Stretching zero-point energy of ClBO

Consider the 2 bonds of ClBO, leaving out all other motion: 1 is B–Cl (1.687 Å, a = 1.67 Å⁻¹); 2 is B–O (1.205 Å, a = 2.09 Å⁻¹). With Δrᵢ a bond's extension and aᵢ its Morse parameter, let xᵢ = aᵢΔrᵢ ∈ ℝ, pᵢ = −i∂/∂xᵢ and yᵢ = 1 − exp(−xᵢ). Wilson's kinetic matrix and B3LYP/def2-TZVPP force constants, rounded and without couplings under 0.4%, give symmetric matrices g and f. In cm⁻¹, H = p·gp + y·fy, with

p·gp = 5.615p₁² + 11.29p₂² − 10.69p₁p₂,
y·fy = 42130y₁² + 81650y₂² + 5530y₁y₂.

Bound its lowest eigenvalue E. All claims are about this model, not about experiment.

Bounds, including any figure marked "at least" or "at most", are rounded outwards (lower ones down, upper ones up); within lower bounds, ε and d·η/2 are rounded up, and the bonds' energies down, while the full N is shrunk slightly. The percentages below come from the printed numbers.

Uncoupled, each bond would be a Morse oscillator with energy √(gᵢᵢfᵢᵢ) − gᵢᵢ/4, in all 484.971 + 957.297 = 1442.268. Since |2gᵢⱼpᵢpⱼ| ≤ ε(gᵢᵢpᵢ² + gⱼⱼpⱼ²) for ε = |gᵢⱼ|/√(gᵢᵢgⱼⱼ), and likewise for f, paying for the cross terms leaves the shares (0.328, 0.328) of the gᵢᵢ and (0.952, 0.952) of the fᵢᵢ. So E ≥ 271.32 + 535.58 = 806.9, and with one quantum in bond 1 the next level is at least 1346.79.

Completing a square with any vector field F(x) gives p·gp ≥ div F − F·g⁻¹F. Take F = N(y − η) for a matrix N with diagonal d, so that div F = Σdᵢ(1 − yᵢ), and put η = f⁻¹d/2. What remains is a quadratic form, and

E ≥ tr N − d·η/2 whenever f − Nᵀg⁻¹N ⪰ 0.

For N = diag(234.2, 635.4) that matrix has the pivots 24300, 0.643, and E ≥ 869.6 − 1.51. The choice N = √(gf) makes the matrix vanish. Its trace is half the sum of the harmonic frequencies 687.8, 2010.5, which before their rounding is at least 1349.17. It has d = (420.63, 928.55) and η = (0.00463, 0.00553), whose unrounded values give d·η/2 ≤ 3.55. A rounded version that passes the test exactly is N = [420.63, −311.96; −143.77, 928.54], which gives 1345.62.

From above, take the product of exp(−bᵢ(1 − mᵢ)xᵢ + bᵢyᵢ), with b = (86.62, 85.04) and means ⟨y⟩ = m = (0.0054, 0.0057). Its energy is 719.19 (kinetic) + 719.21 (variances) + 4.05 (m·fm). Ritz's method multiplies it by polynomials in y. Each distance below is to the best opposite bound, 1345.62 or 1345.84, relative to the anharmonic correction 3.55.

method | bound | distance | time
N diagonal | ≥ 868.09 | 13500% | 20 ms
N full (4 entries) | ≥ 1345.62 | 6.2% | 2 ms
degree 0 (1 function) | ≤ 1442.5 | 2730% | 10 ms
degree 2 (6 functions) | ≤ 1354.6 | 253% | 10 ms
degree 4 (15 functions) | ≤ 1346.8 | 33% | 10 ms
degree 6 (28 functions) | ≤ 1345.96 | 9.6% | 10 ms
degree 8 (45 functions) | ≤ 1345.86 | 6.8% | 20 ms
degree 12 (91 functions) | ≤ 1345.84 | 6.2% | 20 ms

Temple's inequality, with the variance 1.252 at degree 12 and the next level's bound 1346.79, gives E ≥ 1344.5. That is no better than the full N. So 1345.62 ≤ E ≤ 1345.84 for ClBO, and the uncoupled value is too high by at least 96.

Relative to the diagonal, bonds 1 and 2 are coupled by −0.671 in g and 0.047 in f, and their y's have correlation −0.383 in the Ritz state. Ignoring it costs at most 480 from below (N diagonal) and at most 97 from above (a product).

Gaps and ratios use the printed bounds unless stated. Intermediate decimals and uncertified values are each rounded from full precision. The final lower bound is that of the full N, kept to eight decimals.